Testing the harmonic approximation for a quadratic-plus-sextic potential on the line

(a) A particle on the line has H = −d²/dx² + V with V = x⁶/2 + 2x² (ħ²/2m = 1). E₀ is its lowest energy. Let C be the estimate of E₀ from the harmonic approximation at the minimum of V. Prove or refute the claim E₀ ≥ C.
(b) As in (a), with V = x⁶/2 + 4x².
(c) As in (a), with V = x⁶/2 + 9x².

Bounds are rounded outwards (lower ones down, upper ones up), and in the proof C is rounded towards E₀. Gaps and percentages come from the rounded numbers as printed.

(a) The ground state has no node, so work among even states. By symmetry all formulas are written for x > 0.

V is least at x = 0, where V ≈ 2x², a 1-dimensional oscillator. So C = √2 < 1.4143.

For real W(x), integrating ‖ψ′ + Wψ‖² by parts gives H = A†A + U, with A = d/dx + W and U = V + W′ − W² (W(0) = 0 leaves no boundary term). As A†A ≥ 0, E₀ ≥ inf U, and a number lies under U if the difference can be written with no negative term. With W = ax, U = x⁶/2 + (2 − a²)x² + a, and inf U is largest near a = 1.47. For W = 3x/2,
  W′ = 3/2 and W² = 9x²/4
  U = x⁶/2 − x²/4 + 3/2
  U − 103/72 = x⁶/2 − x²/4 + 5/72 = (1/2)x²(x² − 2/5)² + (2/5)(x² − 5/12)² + x²/300 ≥ 0
so E₀ ≥ 103/72 > 1.4305. That exceeds C, so the claim is true here.

Upper bound. The mean energy of any trial state is at least E₀. The state ψ = e^(−ax²/2) has ⟨xⁿ⁺²⟩/⟨xⁿ⟩ = (n + 1)/(2a), and kinetic energy a/2. So ⟨H⟩ = a/2 + 15/(16a³) + 1/a, which has a minimum near a = 1.89, and a = 2 gives E₀ ≤ 1 + 15/128 + 1/2 = 207/128 < 1.6172.

A more flexible state does better. Take ψ = (1 + 11x²/16)φ with φ = e^(−11x²/8), so that ψ′/φ = −121x³/64 − 11x/8. Averaging over the normalized φ², ⟨xⁿ⁺²⟩/⟨xⁿ⟩ = 2(n + 1)/11, so ⟨x²⟩ = 2/11, ⟨x⁴⟩ = 12/121, ⟨x⁶⟩ = 120/1331, ⟨x⁸⟩ = 1680/14641 and ⟨x¹⁰⟩ = 30240/161051. Then
  norm = ⟨121x⁴/256 + 11x²/8 + 1⟩ = 3/64 + 1/4 + 1 = 83/64
  kinetic = ⟨14641x⁶/4096 + 1331x⁴/256 + 121x²/64⟩ = 165/512 + 33/64 + 11/32 = 605/512
  potential = ⟨121x¹⁰/512 + 11x⁸/16 + 185x⁶/128 + 11x⁴/4 + 2x²⟩ = 945/21296 + 105/1331 + 2775/21296 + 3/11 + 4/11 = 2369/2662
and E₀ ≤ (605/512 + 2369/2662)/(83/64) < 1.5974.

So 1.4305 ≤ E₀ ≤ 1.5974, a gap of 10% of the zero-point energy. Numerically (uncertified) E₀ ≈ 1.59438. On the same scale the lower bound misses it by 10%, and the upper bounds 1.6172 and 1.5974 by 1.4% and 0.19%. C ≈ 1.41421 lies below the numerical E₀ by 11% of that scale.

(b) V is least at x = 0, where V ≈ 4x², a 1-dimensional oscillator. So C = 2.

With W = ax, U = x⁶/2 + (4 − a²)x² + a, and inf U is largest near a = 2.02. For W = 51x/25,
  W′ = 51/25 and W² = 2601x²/625
  U = x⁶/2 − 101x²/625 + 51/25
  U − 1352/675 = x⁶/2 − 101x²/625 + 1/27 = (x² − 1/3)²(x²/2 + 1/3) + 19x²/3750 ≥ 0
so E₀ ≥ 1352/675 > 2.0029. That exceeds C, so the claim is true here.

Upper bound. The state ψ = e^(−ax²/2) has ⟨xⁿ⁺²⟩/⟨xⁿ⟩ = (n + 1)/(2a), and kinetic energy a/2. So ⟨H⟩ = a/2 + 15/(16a³) + 2/a, which has a minimum near a = 2.26, and a = 7/3 gives E₀ ≤ 7/6 + 405/5488 + 6/7 = 34535/16464 < 2.0977.

A more flexible state does better. Take ψ = (1 + x²/2)φ with φ = e^(−3x²/2), so that ψ′/φ = −3x³/2 − 2x. Averaging over the normalized φ², ⟨xⁿ⁺²⟩/⟨xⁿ⟩ = (n + 1)/6, so ⟨x²⟩ = 1/6, ⟨x⁴⟩ = 1/12, ⟨x⁶⟩ = 5/72, ⟨x⁸⟩ = 35/432 and ⟨x¹⁰⟩ = 35/288. Then
  norm = ⟨x⁴/4 + x² + 1⟩ = 1/48 + 1/6 + 1 = 19/16
  kinetic = ⟨9x⁶/4 + 6x⁴ + 4x²⟩ = 5/32 + 1/2 + 2/3 = 127/96
  potential = ⟨x¹⁰/8 + x⁸/2 + 3x⁶/2 + 4x⁴ + 4x²⟩ = 35/2304 + 35/864 + 5/48 + 1/3 + 2/3 = 8017/6912
and E₀ ≤ (127/96 + 8017/6912)/(19/16) = 17161/8208 < 2.0908.

So 2.0029 ≤ E₀ ≤ 2.0908, a gap of 4.2% of the zero-point energy. Numerically (uncertified) E₀ ≈ 2.08980. On the same scale the lower bound misses it by 4.2%, and the upper bounds 2.0977 and 2.0908 by 0.38% and 0.048%. C = 2 lies below the numerical E₀ by 4.3% of that scale.

(c) V is least at x = 0, where V ≈ 9x², a 1-dimensional oscillator. So C = 3.

With W = ax, U = x⁶/2 + (9 − a²)x² + a, and inf U is largest near a = 3.01. For W = 301x/100,
  W′ = 301/100 and W² = 90601x²/10000
  U = x⁶/2 − 601x²/10000 + 301/100
  U − 6003/2000 = x⁶/2 − 601x²/10000 + 17/2000 = (x² − 1/5)²(x²/2 + 38399/192000) + (1/192000)(x² − 49/5)² ≥ 0
so E₀ ≥ 6003/2000 = 3.0015. That exceeds C, so the claim is true here.

Upper bound. The state ψ = e^(−ax²/2) has ⟨xⁿ⁺²⟩/⟨xⁿ⟩ = (n + 1)/(2a), and kinetic energy a/2. So ⟨H⟩ = a/2 + 15/(16a³) + 9/(2a), which has a minimum near a = 3.10, and a = 25/8 gives E₀ ≤ 25/16 + 96/3125 + 36/25 < 3.0333.

So 3.0015 ≤ E₀ ≤ 3.0333, a gap of 1.0% of the zero-point energy. Numerically (uncertified) E₀ ≈ 3.03219. On the same scale the lower bound misses it by 1.0%, and the upper by 0.037%. C = 3 lies below the numerical E₀ by 1.1% of that scale.